A Delsarte–Yudin test of an eigenspace embedding of the Schläfli graph with all antipodes as a ground state of exp(−4r²) on S¹⁹

N = 54 classical particles lie on the unit sphere in ℝ²⁰, and r is the chord between two. The energy E sums exp(−4r²) over all 1431 pairs, and E₀ is its minimum. The candidate is the vertices of the Schläfli graph, which is distance-regular with intersection array {16, 5; 1, 8}, projected on the eigenspace −2 of its adjacency matrix and normalized, together with their negatives.

Bounds are rounded outwards (lower ones down, upper ones up). Unlike other decimals, differences from a bound (also as percentages) use its printed value, and shares of the slack are rounded so that they add up.

A vertex has 16, 10 others at graph distances 1, 2. The eigenvalue equation for the inner products t_i at distance i reads 16t₁ = −2, 1 + 10t₁ + 5t₂ = −2t₁, so they are −1/8, 1/10. Their squares sum to 27/20 over all vertices, which confirms the dimension 27/(27/20) = 20. The negatives repeat each count with the opposite sign.

With t = x·y = 1 − r²/2, a pair has f(t) = exp(8t − 8). The zonal polynomials of S¹⁹ are P₁ = t, P₂ = (20t² − 1)/19, P₃ = (22t³ − 3t)/19, P₄ = (176t⁴ − 44t² + 1)/133, … Decimals are calculated from unrounded values, and then rounded.
t | partners n | f | P₂ | P₃ | P₄
−1 | 1 | 1.1254×10⁻⁷ | 1 | −1 | 1
−1/8 | 16 | 0.00012341 | −11/304 | 85/4864 | 13/4864
−1/10 | 10 | 0.00015073 | −4/95 | 139/9500 | 19/4375
1/10 | 10 | 0.00074659 | −4/95 | −139/9500 | 19/4375
1/8 | 16 | 0.00091188 | −11/304 | −85/4864 | 13/4864
So E/N = ½ Σ n f = 0.012769. The candidate's structure factors S_k = 1 + Σ n P_k are S₁ = 0, S₂ = 0, S₃ = 0, S₄ = 288927/133000, so it's a 3-design. Any configuration's S_k are sums of squares, and for h = Σ c_k P_k,
2E/N = 54c₀ − h(1) + Σ n (f − h) + Σ_(k≥1) c_k S_k.
A bound needs h ≤ f and c₁, c₂, … ≥ 0.

In an ideal 3-design, the 53 partners would have Σt = −1, Σt² = 17/10, Σt³ = −1. Gauss quadrature puts them at the roots of 330t² + 190t − 7, that is at −0.6105, 0.0347, with weights 4.4, 48.6. Let h touch f nearby. The divided differences of f at −11/18, −11/18, 1/20, 1/20 are
order 0: 2.5260×10⁻⁶, 2.5260×10⁻⁶, 0.00050045, 0.00050045
order 1: 2.0208×10⁻⁵, 0.00075316, 0.0040036
order 2: 0.0011087, 0.0049166
order 3: 0.00576
Newton's products expand as
t + 11/18 = 11/18 + P₁
(t + 11/18)² = 343/810 + (11/9) P₁ + (19/20) P₂
(t + 11/18)²(t − 1/20) = 647/16200 + (1999/4455) P₁ + (4009/3600) P₂ + (19/22) P₃
So h = 0.00071439 + 0.0039598 P₁ + 0.0074676 P₂ + 0.0049745 P₃. The slack f − h = (t + 11/18)²(t − 1/20)² f⁽⁴⁾(ξ)/24 is nonnegative, like every derivative of f. Hence E₀/N ≥ (54c₀ − h(1))/2 ≈ (54 × 0.00071439 − 0.017116)/2, and
0.01073 ≤ E₀/N ≤ 0.01277.

These bounds differ by 0.00204, which is 16% of the upper bound. Of the slack, 18.5% comes from t = −1, 34.3% from t = −1/8, 18.1% from t = −1/10, 5.7% from t = 1/10 and 23.4% from t = 1/8. The candidate is not a ground state: numerical descent reaches a verified E/N ≤ 0.01221, which is below the candidate's E/N by 0.000559, or 27% of the gap. So 0.01073 ≤ E₀/N ≤ 0.01221.

Lower degrees give 0.0076 (degree 1, contacts at −0.019) and 0.0095 (degree 2, contacts at −1, 0.013).